Density-matrix conditions for an open chain of 10 sites in the Hubbard model

The 10 sites have one orbital each, and the nine bonds are 1–2–…–10. The Hamiltonian is H = −t Σ hᵢⱼ + U Σ nᵢ↑nᵢ↓, where hᵢⱼ = Σσ (c†ᵢσ cⱼσ + h.c.) hops along a bond. Here t = 1 and U = 6, so energies are in units of t.

We bound E₀, the lowest energy of this finite lattice model with 10 electrons and any spin, by minimizing ⟨H⟩ under conditions that every two-electron density matrix obeys. The dual solutions are verified in interval arithmetic.

Bounds are rounded outwards (lower ones down, upper ones up, after a tiny safety margin that can shift even round values). Gaps, gains and their percentages come from the printed numbers.

The one-electron levels are ±1.919, ±1.683, ±1.310, ±0.831 and ±0.285, so 10 free electrons close a shell below a gap of 0.570. The best determinant found, which breaks spin symmetry with |n↑ − n↓| up to 0.94, gives E₀ ≤ −2.925 and a Lanczos vector of spin 0 over 63,504 determinants gives E₀ ≤ −3.942, a correlation energy of 1.017.

Averaged over spin rotations and the symmetry (1↔10, 2↔9, 3↔8, 4↔7, 5↔6), the one- and two-electron density matrices have 1355 distinct entries, which fix ⟨H⟩ and are tied by ⟨Σnᵢ⟩ = 10 and ⟨c†c(Σnᵢ − 10)⟩ = 0. Condition D asks for ⟨A†A⟩ ≥ 0 for every combination A of products cc, which gives blocks of 55 singlet and 45 triplet pairs. Alone, it lets all 45 electron pairs take the ground state of two electrons with the one-body terms divided by 9. That energy is at least −0.4008 for a singlet and −0.4002 for a triplet, so E₀ ≥ 45×(−0.4008) = −18.0360. This puts 7.41 electrons in one orbital.

Q does the same for c†c†, and G for c†c less a constant, with 100 charge and 100 spin operators. T1 and T2 ask for ⟨A†A + AA†⟩ ≥ 0 with A made of ccc or of c†cc, in which three-electron terms cancel. Here their terms lie on at most two sites or on one of the 8 connected triples. Symmetry splits the blocks further.

conditions | largest block | seconds | E₀ ≥ | gap/correlation energy
DQ | 30 | 1.6 | −7.167 | 317%
DG | 50 | 3.4 | −4.432 | 48%
DQG | 50 | 3.9 | −4.379 | 43%
DQG + T1 | 53 | 3.1 | −4.192 | 25%
DQG + T2 terms within a bond | 50 | 2.5 | −4.353 | 40%
DQG + T2 terms on any two sites | 140 | 3.9 | −4.069 | 12%
DQG + T1 + T2 | 164 | 6.8 | −4.026 | 8.3%

The optima found violate the missing conditions by these lowest eigenvalues, for A with a unit vector of coefficients over distinct products of spin orbitals.

optimum | Q (singlet, triplet) | G (charge, spin) | T1 (spin ½, 3/2) | T2 (spin ½, 3/2)
D | −3.8, −3.8 | −16, −30 | −2.8, −1.4 | −12, −11
DQ | imposed | −1.0, −0.94 | −0.16, −0.097 | −0.96, −0.88
DG | −0.086, −0.016 | imposed | −0.034, −0.036 | −0.067, −0.069
DQG | imposed | imposed | −0.019, −0.023 | −0.062, −0.069
DQG + T1 | imposed | imposed | imposed | −0.052, −0.064

A most violated T2 operator at the DQG optimum has 0%, 96% and 4% of its weight on one, two and three sites. Of the 0.353 that T1 and T2 gain together, T1 alone brings 53% and T2 within bonds 7%. Taking one block out of DQG lowers its unrounded bound by 0.321 for G's spin block, 0.131 for G's charge block, 0.045 for D's singlets and 0.045 for Q's singlets, and by under 0.001 for D's triplets or Q's triplets. Some of the uncertified optimal moments compare with the symmetry-averaged trial state's as follows.

moment | DQ | DQG | all five | trial state
⟨n₁↑n₁↓⟩ | 0.034 | 0.036 | 0.039 | 0.040
⟨n₂↑n₂↓⟩ | 0.039 | 0.057 | 0.060 | 0.059
⟨n₃↑n₃↓⟩ | 0.038 | 0.055 | 0.058 | 0.057
⟨n₄↑n₄↓⟩ | 0.040 | 0.058 | 0.060 | 0.059
⟨n₅↑n₅↓⟩ | 0.039 | 0.057 | 0.060 | 0.058
⟨h₁₂⟩ | 1.413 | 0.930 | 0.971 | 1.008
⟨h₂₃⟩ | 0.689 | 0.755 | 0.664 | 0.592
⟨h₃₄⟩ | 1.236 | 0.867 | 0.883 | 0.922
⟨h₄₅⟩ | 0.776 | 0.790 | 0.729 | 0.632
⟨h₅₆⟩ | 1.204 | 0.850 | 0.865 | 0.907
⟨S₁·S₂⟩ | −1.574 | −0.541 | −0.546 | −0.584
⟨S₂·S₃⟩ | −0.478 | −0.350 | −0.279 | −0.231
⟨S₃·S₄⟩ | −1.263 | −0.453 | −0.448 | −0.497
⟨S₄·S₅⟩ | −0.559 | −0.385 | −0.320 | −0.261
natural occupation 4 | 1.763 | 1.492 | 1.480 | 1.473
natural occupation 5 | 1.659 | 1.238 | 1.258 | 1.303
natural occupation 6 | 0.341 | 0.762 | 0.743 | 0.697
natural occupation 7 | 0.237 | 0.508 | 0.520 | 0.527

As U varies, the first three rungs give these lower bounds.

U | best determinant | trial spin | E₀ ≤ | DQ | DG | DQG | last gap/correlation energy
−4 | −24.248 | 0 | −25.380 | −180.001 | −25.806 | −25.733 | 31%
1 | −9.553 | 0 | −9.766 | −10.386 | −9.813 | −9.802 | 17%
2 | −7.171 | 0 | −7.908 | −9.380 | −8.080 | −8.046 | 19%
4 | −4.248 | 0 | −5.380 | −8.055 | −5.788 | −5.733 | 31%
8 | −2.218 | 0 | −3.074 | −6.504 | −3.565 | −3.525 | 53%
16 | −1.121 | 0 | −1.602 | −4.875 | −1.969 | −1.952 | 73%